The one-dimensional exponential model of H–He–H

Four electrons on a continuous line repel by w(r) = exp(−r/3), in atomic units. Fixed nuclei of charges 1, 2 and 1 at x = −4, 0 and 4 attract each with v(x) = −exp(−|x + 4|/3) − 2 exp(−|x|/3) − exp(−|x − 4|/3). E is the lowest singlet, and E′ the lowest triplet. Nuclear repulsion is not included.

Bounds, including those on v, orbital energies and Onsager's cost, are rounded outwards (lower ones down, upper ones up). Gaps and the percentage recovered come from the printed numbers.

Cutting the line at ±13 with Neumann conditions can only lower E, and v ≥ −0.080 outside. With one, two, three or four electrons out there, their repulsion dropped and the rest bounded as below, the energy is at least −4.112 − 0.080 = −4.192, −3.327 − 2 × 0.080 = −3.487, −2.004 − 3 × 0.080 = −2.244 or −4 × 0.080 = −0.320. So a lower bound for |x| < 13 holds on the whole line, up to −4.192.

At the nuclei, v(0) = −exp(−4/3) − 2 − exp(−4/3) = −2.527 and v(4) = −exp(−8/3) − 2 exp(−4/3) − 1 = −1.597. Inside the cuts, orbitals 1 to 6 have energies of at least −2.004, −1.514, −1.331, −1.102, −0.837, −0.593. Dropping w gives E ≥ −2 × 2.004 − 2 × 1.514 = −7.036.

Onsager: w is positive definite, so the four electrons with countercharges 0.9, 1.6 and 0.9 at −4, 0 and 4 have energy ≥ 0, self-terms included. In place of their repulsion, v becomes −0.1 exp(−|x + 4|/3) − 0.4 exp(−|x|/3) − 0.1 exp(−|x − 4|/3), at a cost of ½(4 + 0.9² + 1.6² + 0.9²)w(0) + 2.88w(4) + 0.81w(8) ≤ 4.906. The new levels inside the cuts give E ≥ −2 × 0.289 − 2 × 0.141 − 4.906 = −5.766, recovering 53% of w's effect (about 2.41).

A preliminary trial state gives E ≤ −4.62. Bazley's inequality w ≥ P[P(w + c)⁻¹P]⁻¹P − c holds for any projection P and shift c > 0. If P keeps the orbital products with energy under the cutoff −4.62 + 6c, all others stay at or above −4.62, and a finite matrix gives the bound. Projected singly, the pairs in the orbitals (1,1,2,2), even or odd under exchange, would trade means for harmonic means:
pair | number | ⟨w⟩ | 1/⟨1/(w + 0.02)⟩ − 0.02
(1,1) even | 1 | 0.723 | 0.667
(1,2) odd | 3 | 0.513 − 0.074 ≈ 0.439 | 0.377
(1,2) even | 1 | 0.513 + 0.074 ≈ 0.587 | 0.490
(2,2) even | 1 | 0.480 | 0.318
First order is about −7.036 + 0.723 + 3 × 0.439 + 0.587 + 0.480 ≈ −3.929. The cutoff −4.5 keeps 182 singlets and gives −4.634. The best trial state's main configurations in the first eight orbitals have these uncertified weights.
orbitals | energy | in that matrix's lowest state | in the best trial state
(1,1,2,4) | −2 × 2.004 − 1.514 − 1.102 = −6.624 | 0.2745 | 0.2743
(1,1,3,3) | −2 × 2.004 − 2 × 1.331 = −6.670 | 0.2393 | 0.2365
(1,1,2,2) | −2 × 2.004 − 2 × 1.514 = −7.036 | 0.1500 | 0.1508
(1,1,3,5) | −2 × 2.004 − 1.331 − 0.837 = −6.176 | 0.1247 | 0.1232
(1,1,4,4) | −2 × 2.004 − 2 × 1.102 = −6.212 | 0.1077 | 0.1069
(1,1,2,6) | −2 × 2.004 − 1.514 − 0.593 = −6.115 | 0.0335 | 0.0332
(1,1,4,6) | −2 × 2.004 − 1.102 − 0.593 = −5.703 | 0.0205 | 0.0201
all others | – | 0.0498 | 0.0550

Rayleigh–Ritz with walls at ±13 gives upper bounds, and gaps are relative to w's effect, 2.41.
c | cutoff | Neumann states | lower | upper | gap | time
0.02 | −4.5 | 182 | −4.6339 | −4.6249 | 0.37% | 0.16 s
0.15 | −3.72 | 469 | −4.6302 | −4.6269 | 0.14% | 0.38 s
0.3 | −2.82 | 1207 | −4.6289 | −4.6272 | 0.071% | 1.5 s
At the fixed cutoff −3.72, c = 0.0075 gives −4.6313, c = 0.075 gives −4.6306, c = 0.15 gives −4.6302 and c = 0.165 gives only the omitted states' −3.72 − 6 × 0.165 = −4.71. Altogether −4.6289 ≤ E ≤ −4.6272.

The same method encloses the other state.
state | bound without w (inside the cuts) | main orbitals and weight | lower | upper | minus E
lowest triplet | −6.853 | (1,1,2,3), 38% | −4.6236 | −4.6218 | [0.0036, 0.0071]

Moving the three nuclei gives:
spacings | nuclear repulsion | that plus E | E′ − E (≥ 0 by Lieb–Mattis)
3, 3 | 4w(3) + w(6) = 1.6069 | [−3.4966, −3.4941] | [0.0426, 0.0479]
3.5, 3.5 | 4w(3.5) + w(7) = 1.3426 | [−3.5008, −3.4983] | [0.0142, 0.0201]
4, 4 | 4w(4) + w(8) = 1.12387 | [−3.5051, −3.5033] | [0.0036, 0.0071]
4.5, 4.5 | 4w(4.5) + w(9) = 0.9423 | [−3.5110, −3.5075] | [0, 0.0049]
5.5, 5.5 | 4w(5.5) + w(11) = 0.6651 | [−3.5161, −3.5119] | [0, 0.0046]
The total falls at each step outwards.